A one-dimensional mixture of five Bose gases with contact repulsion

Spinless particles fill an infinite line, with ħ = 1, total density 1 and pair potentials λc δ(x − x′). We bound the ground-state energy per particle, E, at λ = 0.05, 0.2, 0.5 and 5.

Species | Density | Mass | c with A | c with B | c with C | c with D | c with E
A (boson) | 0.1 | 1 | 4 | 1 | 4 | 0 | 0
B (boson) | 0.2 | 1 | 1 | 3 | 2 | 0 | 2
C (boson) | 0.2 | 4 | 4 | 2 | 6 | 4 | 1
D (boson) | 0.4 | 1.25 | 0 | 0 | 4 | 2 | 1
E (boson) | 0.1 | 0.5 | 0 | 2 | 1 | 1 | 2

Bounds on E and e(γ) are rounded outwards (lower ones down, upper ones up). Gaps come from the printed numbers.

A Lieb–Liniger gas of density n, inverse mass μ and coupling g has the energy density μn³e(γ)/2, with γ = g/(μn). Here e rises from γ at weak coupling to π²/3, and is enclosed from its integral equation, at the unrounded γ. The lowest state of any symmetry is bosonic, so this is a lower bound for any set of species that share μ and g. Split H into such pieces, where the μ's of those that hold a species add to at most its 1/mass, and the g's of those that hold a pair to at most its λc. The pieces' energies add to a lower bound.

λ | Piece | n | μ | g | γ | e(γ) ≥ | Energy
0.05 | ABC | 0.5 | 0.049 | 0.05 | 2.04 | 1.064 | 0.00326
0.05 | BCE | 0.5 | 0.0012 | 0.0012 | 2.00 | 1.050 | 0.00008
0.05 | CDE | 0.7 | 0.078 | 0.0488 | 0.894 | 0.5860 | 0.00784
0.05 | AC | 0.3 | 0.027 | 0.088 | 10.9 | 2.368 | 0.00086
0.05 | BC | 0.4 | 0.032 | 0.0488 | 3.81 | 1.545 | 0.00158
0.05 | BE | 0.3 | 0.902 | 0.0488 | 0.180 | 0.1499 | 0.00183
0.05 | CD | 0.6 | 0.062 | 0.05 | 1.34 | 0.7969 | 0.00534
0.05 | DE | 0.5 | 0.66 | 0.0012 | 0.00364 | 0.003518 | 0.00015
0.05 | A | 0.1 | 0.924 | 0.062 | 0.671 | 0.4664 | 0.00022
0.05 | B | 0.2 | 0.0158 | 0.0012 | 0.380 | 0.2896 | 0.00002
0.05 | C | 0.2 | 0.0008 | 0.0132 | 82.5 | 3.136 | 0.00001
So E ≥ 0.0211. Unused coupling: AC 0.062, BE 0.05, CD 0.1012.
0.2 | ABC | 0.5 | 0.076 | 0.2 | 5.26 | 1.811 | 0.00860
0.2 | CDE | 0.7 | 0.14 | 0.2 | 2.04 | 1.064 | 0.02555
0.2 | BE | 0.3 | 0.6 | 0.2 | 1.11 | 0.6923 | 0.00561
0.2 | CD | 0.6 | 0.0334 | 0.061 | 3.04 | 1.363 | 0.00492
0.2 | A | 0.1 | 0.924 | 0.6 | 6.49 | 1.982 | 0.00092
0.2 | B | 0.2 | 0.324 | 0.2 | 3.09 | 1.374 | 0.00178
0.2 | C | 0.2 | 0.0006 | 0.739 | 6160 | 3.287 | 0.00001
0.2 | D | 0.4 | 0.6266 | 0.139 | 0.555 | 0.3989 | 0.00800
So E ≥ 0.0553. Unused coupling: AC 0.6, BC 0.2, BE 0.2, CD 0.539.
0.5 | CDE | 0.7 | 0.22 | 0.5 | 3.25 | 1.414 | 0.0534
0.5 | AB | 0.3 | 0.41 | 0.5 | 4.07 | 1.597 | 0.0088
0.5 | BE | 0.3 | 0.47 | 0.5 | 3.55 | 1.485 | 0.0094
0.5 | CD | 0.6 | 0.03 | 0.095 | 5.28 | 1.813 | 0.0059
0.5 | A | 0.1 | 0.59 | 1.5 | 25.4 | 2.830 | 0.0008
0.5 | B | 0.2 | 0.12 | 0.5 | 20.8 | 2.743 | 0.0013
0.5 | D | 0.4 | 0.55 | 0.405 | 1.84 | 0.9936 | 0.0175
So E ≥ 0.097. Unused coupling: AC 2, BC 1, BE 0.5, CC 2.405, CD 1.405.
5 | CDE | 0.7 | 0.25 | 2.8 | 16.0 | 2.608 | 0.1118
5 | AB | 0.3 | 0.5 | 5 | 33.3 | 2.929 | 0.0198
5 | BE | 0.3 | 0.5 | 4.4 | 29.3 | 2.885 | 0.0195
5 | DE | 0.5 | 0.45 | 2.2 | 9.78 | 2.294 | 0.0645
5 | A | 0.1 | 0.5 | 15 | 300 | 3.246 | 0.0008
5 | D | 0.4 | 0.1 | 5 | 125 | 3.187 | 0.0102
5 | E | 0.1 | 0.8 | 0.6 | 7.50 | 2.096 | 0.0008
So E ≥ 0.227. Unused coupling: AC 20, BB 5.6, BC 10, BE 5.6, CC 27.2, CD 17.2, CE 2.2.

From above, a group of species shares one Lieb–Liniger wavefunction, with μ averaged over its particles and g over its pairs. Groups that overlap are independent, and add the mean field λc n n′ for each two of their species. Separate domains divide the line; n is then the density inside one, and its energy is weighted by its share.

λ | Group | Domain (share) | n | μ | g | γ | e(γ) ≤ | Energy
0.05 | A | 1 (0.59) | 10/59 | 1 | 0.2 | 1.18 | 0.7243 | 0.00104
0.05 | B | 1 (0.59) | 20/59 | 1 | 0.15 | 0.443 | 0.3302 | 0.00379
0.05 | D | 1 (0.59) | 40/59 | 0.8 | 0.1 | 0.184 | 0.1530 | 0.01125
0.05 | C | 2 (0.41) | 20/41 | 0.25 | 0.3 | 2.46 | 1.200 | 0.00714
0.05 | E | 2 (0.41) | 10/41 | 2 | 0.1 | 0.205 | 0.1684 | 0.00100
Mean field adds 0.00413, so E ≤ 0.0284.
0.2 | A | 1 (0.62) | 5/31 | 1 | 0.8 | 4.96 | 1.763 | 0.00229
0.2 | B | 1 (0.62) | 10/31 | 1 | 0.6 | 1.86 | 1.001 | 0.01042
0.2 | D | 1 (0.62) | 20/31 | 0.8 | 0.4 | 0.775 | 0.5239 | 0.03489
0.2 | C | 2 (0.38) | 10/19 | 0.25 | 1.2 | 9.12 | 2.245 | 0.01555
0.2 | E | 2 (0.38) | 5/19 | 2 | 0.4 | 0.760 | 0.5158 | 0.00357
Mean field adds 0.01698, so E ≤ 0.0837.
0.5 | A | 1 (0.64) | 5/32 | 1 | 2 | 12.8 | 2.477 | 0.0030
0.5 | B | 1 (0.64) | 5/16 | 1 | 1.5 | 4.80 | 1.736 | 0.0170
0.5 | D | 1 (0.64) | 0.625 | 0.8 | 1 | 2.00 | 1.051 | 0.0657
0.5 | C | 2 (0.36) | 5/9 | 0.25 | 3 | 21.6 | 2.761 | 0.0213
0.5 | E | 2 (0.36) | 5/18 | 2 | 1 | 1.80 | 0.9788 | 0.0076
Mean field adds 0.0434, so E ≤ 0.158.
5 | A | 1 (0.21) | 10/21 | 1 | 20 | 42.0 | 2.999 | 0.0340
5 | E | 1 (0.21) | 10/21 | 2 | 10 | 10.5 | 2.345 | 0.0532
5 | B | 2 (0.59) | 20/59 | 1 | 15 | 44.3 | 3.013 | 0.0346
5 | D | 2 (0.59) | 40/59 | 0.8 | 10 | 18.4 | 2.684 | 0.1974
5 | C | 3 (0.2) | 1 | 0.25 | 30 | 120 | 3.183 | 0.0796
So E ≤ 0.399.

Method | λ = 0.05 | λ = 0.2 | λ = 0.5 | λ = 5
E ≥, pieces of one species (0.05 s per λ) | 0.0111 | 0.0296 | 0.050 | 0.094
E ≥, pieces of up to two species (0.1 s) | 0.0190 | 0.0527 | 0.093 | 0.212
E ≥, pieces of up to three species (0.2 s) | 0.0211 | 0.0553 | 0.097 | 0.227
E ≥, pieces of up to four species (0.2 s) | 0.0211 | 0.0553 | 0.097 | 0.227
E ≥, pieces of up to five species (0.2 s) | 0.0211 | 0.0553 | 0.097 | 0.227
E ≤, all independent | 0.0412 | 0.1497 | 0.351 | 3.095
E ≤, one group | 0.0420 | 0.1446 | 0.302 | 1.038
E ≤, all apart | 0.0587 | 0.1836 | 0.353 | 0.999
E ≤, best grouping | 0.0284 | 0.0837 | 0.158 | 0.399
best gap/upper bound | 26% | 34% | 39% | 43%